Sum-rule bounds on the polarizability of stannylene

Stannylene, SnH₂, lies in the yz plane, with z pointing from Sn along the bisector of its two equal bonds. It has Sn–H = 1.79 Å and ∠HSnH = 90°. Ĥ is the Coulomb Hamiltonian of 6 electrons (18 more are frozen) in 6 orbitals: 5a₁² 3b₂² 6a₁² of Hartree–Fock (RHF) in def2-TZVPD (whose core potential replaces a further 28 electrons, not counted in the labels), and the 3 virtual combinations spanning their coupled response to an electric field along z. Its rounded integrals define a finite-basis problem, not the continuum one. Energies are in Eh, with totals counted from E(RHF) = −214.475 Eh. The Fock levels are 5a₁ −0.612, 3b₂ −0.407, 6a₁ −0.322, v₁ 0.123, v₂ 0.135 and v₃ 0.285. Percentages are uncertified weights of vectors in excitations i → a of the RHF determinant (only the largest are listed).

ψ is the lowest of 95 ¹A₁ states (in C₂v). An excited state n, at ω above it, has strength s = |⟨n|Z|ψ⟩|², where Z sums the electrons' coordinates. Bound α_zz = 2Σs/ω in atomic units, from the sums m_k = Σsωᵏ, which are expectation values in ψ, and a sharp floor under ω. Bounds are rounded outwards. Widths are taken from the printed bounds; other table entries, intermediate steps and diagnostics use unrounded values.

Z takes ψ into 94 excited ¹A₁ states, as 63% 6a₁ → v₁ and 30% 3b₂ → v₂. The lowest (93% 6a₁ → v₁) has ω ≥ Δ = 0.258. Both ψ and Δ come from an untimed diagonalization, and are then verified. The sums are m₀ = 8.48961, m₁ = 2.62930, m₂ = 0.854106 and m₃ = 0.301296. Putting every ω at Δ gives Unsöld's α_zz ≤ 2m₀/Δ = 16.979/0.258 ≈ 65.9. The mean is a₁ = m₁/m₀ = 0.30971, so by convexity α_zz ≥ 16.979/0.30971 ≈ 54.8. With the variance b₁² = m₂/m₀ − a₁² ≈ 0.004687, the worst case is a 2×2 matrix with elements a₁, b₁ and a* that has one level at Δ. That needs a* = 0.258 + 0.004687/(0.30971 − 0.258) ≈ 0.3486, so α_zz ≤ 16.979/(0.30971 − 0.004687/0.3486) ≈ 57.4. From m₃ the true element is a₂ ≈ 0.6144, and 16.979/(0.30971 − 0.004687/0.6144) ≈ 56.20 is a lower bound again. In general the sums through m_2k fix k Lanczos steps, and α_zz = 2m₀/(a₁ − b₁²/(a₂ − b₂²/…)). As the derivatives of 1/ω alternate in sign, this is too low when cut off after a_k (Gauss), and too high when closed by the a* that puts a pole at Δ (Radau):
k | a_k | b_k | a* | α_zz ≥ | ≤ | width/middle
1 | 0.3097 | 0.06846 | 0.3486 | 54.8 | 57.4 | 4.6%
2 | 0.6144 | 0.4113 | 0.8944 | 56.20 | 56.85 | 1.1%
3 | 1.140 | 0.3486 | 0.7520 | 56.66 | 56.77 | 0.19%
4 | 1.124 | 0.4904 | 0.9036 | 56.728 | 56.754 | 0.046%
5 | 1.276 | 0.4948 | 0.9161 | 56.7444 | 56.7500 | 0.0099%

The 5 steps take 0.4 ms. At k = 2, Gauss puts the rounded strengths 8.117 at 0.295 and 0.373 at 0.629, and Radau 4.694 at 0.258, 3.778 at 0.370 and 0.017 at 1.191. The uncertified spectrum's main lines are 4.27 at 0.259 (93% 6a₁ → v₁), 3.22 at 0.338 (83% 3b₂ → v₂) and 0.765 at 0.402 (76% 6a₁ → v₃). Radau's pole at Δ gives 64% of its bound, and the real level 58% of α_zz. The upper side has 15% of the unrounded slack. The oscillator strengths sum to 2m₁ = 5.26, against 6 active electrons.

For comparison, coupled Hartree–Fock with all explicit electrons and all of def2-TZVPD gives α_zz = 54.4 (uncertified). At a frequency ν < 0.258, 2/ω becomes 1/(ω − ν) + 1/(ω + ν). At k = 5, the ν² coefficient of α_zz lies in [684.9, 686.3], and α_zz(ν) in:
ν | k = 1 | k = 2 | k = 5
0.077 | [58.4, 62.1] | [60.2, 61.4] | [61.145, 61.163]
0.15 | [71.6, 81.3] | [75.4, 79.5] | [78.67, 78.83]
0.23 | [122, 228] | [141, 211] | [189, 202]

Changing Sn–H from 1.79 Å, with new orbitals:
Sn–H | Δ | m₀ | a₁ | b₁ | α_zz at k = 1 | at k = 5
1.60 Å | 0.263 | 7.891 | 0.3248 | 0.0821 | [48.5, 51.5] | [51.0658, 51.0700]
2.10 Å | 0.237 | 9.557 | 0.2846 | 0.0614 | [67.1, 70.1] | [68.8568, 68.8661]
2.40 Å | 0.203 | 10.62 | 0.2613 | 0.0657 | [81.2, 86.5] | [84.030, 84.052]
2.90 Å | 0.145 | 12.38 | 0.2263 | 0.0802 | [109, 126] | [117.866, 117.965]

So α_zz rises at each step from 1.60 Å to 2.90 Å.